Magnetization steps of spins 1 on a ring of 15

All 15 sites have spin s = 1. H = Σ J Sᵢ·Sⱼ over 15 bonds:
J = 1 on 1–2, 1–15, 2–3, 3–4, 4–5, 5–6, 6–7, 7–8, 8–9, 9–10, 10–11, 11–12, 12–13, 13–14, 14–15
Bound the lowest energy E(S) of each total spin. With M the total Sᶻ, which M are provably the ground state's in H − hM?

Bounds on E(S) are rounded outwards (lower ones down, upper ones up), and the largest ε is rounded up. Gaps, steps and percentages come from the printed numbers.

The polarized state has E(15) = 15×1 = 15. A magnon Σ uᵢS⁻ᵢ lowers this by ε if εuᵢ = Σⱼ J sⱼ(uᵢ − uⱼ). Here Σⱼ J sⱼ is 2 on every site, which leads to ε(ε − 3)²(ε² − 5ε + 5)²(ε⁴ − 7ε³ + 14ε² − 8ε + 1)² = 0. The largest ε is the top root of ε⁴ − 7ε³ + 14ε² − 8ε + 1, just under 3.9563 (2-fold). With each spin split into 2s spins 1/2, magnons are bosons whose hard cores and SᶻSᶻ repulsion (J > 0) only raise the energy, so E(15 − k) ≥ 15 − 3.9563k, and ε is the saturation field.

For S = 4, split H − 2M into solvable pieces and their symmetry images, whose minima add up to a lower bound. S(A) sums the spins on the sites A, and a ⊗ b → c gives the sizes of two spins and of their sum. M′ is a piece's own M:
  S₁·S₂ − M′ is least at 1 ⊗ 1 → 0: −2 − 1×0 = −2 [15 images]
The pieces' fields total 2×1 = 2 on every site. The sum is −15×2 = −30, so at M = S, E(S) ≥ −30 + 2S.

A moment bound minimizes ⟨H⟩ requiring only ⟨O†O⟩ ≥ 0 for spin polynomials O of a given degree (at degree 3, scalars and vectors on connected sites), and that S² acts as S(S+1) in the moments used. From degree 2 it also uses two facts about a sector's lowest state: ⟨[H, Sᵢ·Sⱼ×Sₖ]⟩ = 0, and ⟨[O, [H, O]]⟩ ≥ 0 for O = Σ c Sᵢ·Sⱼ. At S = 4 the sizes are 7 (<0.1 s), 231 (0.4 s) and 347 (0.5 s) moments. Certified bounds on E(S), with the pieces retuned for each S:
S | multiplets | magnons ≥ | pieces ≥ | degree 1 ≥ | degree 2 ≥ | degree 3 ≥ | trial ≤
14 | 14 | 11.043 | 11.000 | −1.651 | 10.645 | 10.985 | 11.044
13 | 105 | 7.087 | 7.000 | −5.343 | 6.557 | 6.998 | 7.173
12 | 545 | 3.131 | 3.000 | −8.772 | 2.738 | 3.172 | 3.467
11 | 2170 | −0.826 | −1.000 | −11.937 | −0.811 | −0.390 | −0.013
10 | 6993 | −4.782 | −5.000 | −14.839 | −4.089 | −3.675 | −3.233
9 | 18,837 | −8.738 | −9.000 | −17.476 | −7.096 | −6.686 | −6.191
8 | 43,290 | −12.695 | −13.000 | −19.850 | −9.829 | −9.434 | −8.893
7 | 85,995 | −16.651 | −16.000 | −21.960 | −12.286 | −11.916 | −11.345
6 | 148,785 | −20.607 | −18.000 | −23.806 | −14.464 | −14.128 | −13.541
5 | 224,796 | −24.563 | −20.000 | −25.389 | −16.359 | −16.064 | −15.473
4 | 295,659 | −28.520 | −22.000 | −26.707 | −17.964 | −17.713 | −17.129
3 | 334,425 | −32.476 | −22.500 | −27.762 | −19.269 | −19.063 | −18.497
2 | 315,420 | −36.432 | −22.500 | −28.554 | −20.248 | −20.086 | −19.574
1 | 227,475 | −40.389 | −22.500 | −29.081 | −20.878 | −20.755 | −20.375
0 | 83,097 | −44.345 | −22.500 | −29.345 | −21.166 | −21.060 | −20.990

Relative to the spectrum's width, about 15 + 20.99 = 35.99, the worst gaps to the trial energies are 65% for magnons (at S = 0), 14% for pieces (at S = 4), 35% for degree 1 (at S = 14), 2.6% for degree 2 (at S = 7) and 1.6% for degree 3 (at S = 5).

M = S is lowest wherever its trial energy − hS is below the lower bound − hS′ of every other spin S′. That proves these steps below saturation:
  M = 0 between h = 0 and −20.755 + 20.99 = 0.235
This, at M = 0, spans 5.9% of the saturation field. The table leaves M = 1, 2, 3, 4, 5, 6, 7, 8, 9, 10, 11, 12, 13 and 14 undecided.